Second-order bounds on the dipole moment μ_z of quartet CrN

CrN has a bond of 1.55 Å, with z pointing from Cr to N. Ĥ is the Coulomb Hamiltonian of 9 electrons (22 more are frozen) in 9 orbitals: 8σ² 3π⁴ 1δ² 9σ¹ of Hartree–Fock (ROHF) in def2-TZVP, and the 3 virtual combinations closest to the MINAO space. Its rounded integrals define a finite-basis problem, not the continuum one. Energies are in Eh, with totals counted from E(ROHF) = −1097.562 Eh. The spin-averaged Fock levels are 8σ −0.445 (51% on Cr), 3π −0.403 (73% on N), 1δ −0.141 (100% on Cr), 9σ −0.123 (91% on Cr), 4π 0.202 (73% on Cr) and 10σ 0.226 (55% on N). Percentages are uncertified weights of orbitals on atoms and, below, of vectors in excitations i → a of the ROHF determinant (only the largest are listed).

ψ is the lowest of 1472 ⁴A₂ states (in C₂v), and A is the dipole moment μ_z, Σqz over all charges q, about the centre of nuclear charge (in D). Operators are projected on these states. Enclose ⟨A⟩ in ψ with a width quadratic in the error of the trial states φ: configuration interaction truncated by excitation rank. A sharp floor under the second level may be used. Bounds are rounded outwards. Widths are taken from the printed bounds; other table entries, intermediate steps and diagnostics use unrounded values.

As exceptions, shares of the width and ratios quoted in the text come from the printed numbers. The bound s on the sine of φ's angle to ψ is rounded up.

The one-electron matrix of A has the rounded eigenvalues −6.53, −5.48 (×2), 1.34, 1.61 (×2), 1.68 (×2), 4.63, and the frozen electrons add 9.14. Filling the unrounded ones from either end with 6 up spins and 3 down spins gives A₋ = −21.3 ≤ A ≤ A₊ = 29.7. The second ⁴A₂ level (56% 3π → 4π), rounded down, is β = −0.051. A verified Cholesky factorization of Ĥ − β plus a rank-one term proves that only ψ lies below it (this step needs the whole matrix, and is not timed below). Let E and a be the means in φ, r = (Ĥ − E)φ, σ = ‖r‖ and f = (A − a)φ. By Temple and Eckart, the sine of φ's angle to ψ is at most s = σ/√(σ² + (β − E)²).

For x ⊥ φ, subtracting [Ĥ, |x⟩⟨φ| − |φ⟩⟨x|] from A leaves ⟨A⟩ unchanged since ψ is an eigenstate (the hypervirial theorem). In φ, the mean becomes a′ = a − 2⟨r, x⟩ and the spread ρ = ‖f − Kx‖, where K is Ĥ − E projected off φ. Splitting ψ along and across φ then puts ⟨A⟩ between a′ ∓ 2sρ + s²(A∓ − a′ ∓ 2σ‖x‖), and solving Kx ≈ f removes the term linear in s.

CISDTQ5 has E = −0.2090 and σ = 0.006280, so s = 0.006280/√(0.006280² + 0.1580²) ≈ 0.0398. It has a = −3.1053, ‖f‖ = 5.582 and ⟨r, f⟩ = 0.00179. On f, K has mean 0.62188 and root mean square 0.64475, so the best multiple is x = (0.62188/0.64475²) f = 1.50 f, with ρ = 5.582×√(1 − (0.62188/0.64475)²) ≈ 1.47. With x minimizing ρ among m vectors f, Kf, …:
m | ms | ρ | ‖x‖ | a′ | 2sρ | lower | upper
0 | – | 5.58 | 0 | −3.1053 | 0.444 | −3.58 | −2.61
1 | 5 | 1.47 | 8.35 | −3.1107 | 0.117 | −3.26 | −2.94
2 | 9 | 1.13 | 9.04 | −3.1110 | 0.0895 | −3.23 | −2.96
4 | 14 | 0.430 | 10.9 | −3.1115 | 0.0341 | −3.18 | −3.02
8 | 20 | 0.0651 | 11.4 | −3.1113 | 0.00517 | −3.146 | −3.054
16 | 30 | 0.00300 | 11.4 | −3.1113 | 0.000238 | −3.141 | −3.059
32 | 48 | 3.76×10⁻⁶ | 11.4 | −3.1113 | 2.98×10⁻⁷ | −3.141 | −3.059

At m = 8 the bounds are −3.1113 − 0.00517 − 0.00158×(18.19 + 0.14) and −3.1113 + 0.00517 + 0.00158×(32.81 + 0.14). The two terms in ρ are then 11% of the width, against 92% at m = 0. The last x is 38% 9σ → 10σ, 17% 8σ → 10σ and 12% 3π → 4π, and its largest contributions to a′ − a are −0.0037 (8σ² 3π⁴ → 4π⁴ 10σ²), −0.0016 (8σ² 3π⁴ → 9σ 4π⁴ 10σ) and −0.00042 (8σ 3π⁴ 9σ → 4π⁴ 10σ²).

Diagonalization gives −3.111, from which these errors are counted. Trial states that give no bound, or are all but exact, are left out. Each row uses the first m within 15% of its best width (before clipping to A's range), and the last column divides its width by 1.13, the distance from ROHF's −4.24 to the uncertified true −3.11 (A₋ or A₊ marks a bound no better than that):
φ | dimension | σ | s | error of a | of the last a′ | width at m = 0 | m used | lower | upper | relative width
CISD | 154 | 0.259 | 0.903 | 0.097 | −0.098 | 51 | 2 | A₋ | A₊ | 45
CISDT | 610 | 0.185 | 0.805 | −0.48 | 0.051 | 50 | 2 | −21 | 24 | 40
CISDTQ | 1165 | 0.118 | 0.611 | 0.13 | −0.016 | 34 | 2 | −13 | 12 | 22
CISDTQ5 | 1429 | 0.00628 | 0.0398 | 0.0059 | −7.4×10⁻⁵ | 0.97 | 8 | −3.146 | −3.054 | 0.081

From CISDT to CISDTQ5, s falls 20-fold, the plain width 52-fold and the corrected one 490-fold. The ROHF value, −4.2443, is first excluded by CISDTQ5, and that proves that correlation in this space raises ⟨A⟩ by 1.103 to 1.186 D. ⟨A⟩ is negative, as CISDTQ5 is the first to prove, so that the N end is the negative one. Of the uncertified shift, 1.13, changes of occupation (chiefly 8σ −0.162, 3π −0.303, 9σ +0.008, 4π +0.306 and 10σ +0.153) supply 1.33. The other −0.20 is off-diagonal, A_pq times the density matrix, with its largest terms from 8σ–10σ (2×4.03×(−0.248) ≈ −2.0) and 3π–4π (4×3.00×0.146 ≈ 1.8).

Changing Cr–N from 1.55 Å, with new orbitals, CISDTQ5 gives:
Cr–N | ROHF | range | s | m | ρ | a′ | lower | upper
1.40 Å | −2.86 | [−19.5, 28.3] | 0.020 | 8 | 0.025 | −2.063 | −2.072 | −2.050
1.70 Å | −4.33 | [−23.2, 31.7] | 0.058 | 8 | 0.11 | −3.52 | −3.60 | −3.39
1.90 Å | −4.3 | [−26.1, 34.4] | 0.12 | 8 | 0.22 | −3.65 | −4.04 | −3.04

So ⟨A⟩ falls at each step up to 1.70 Å.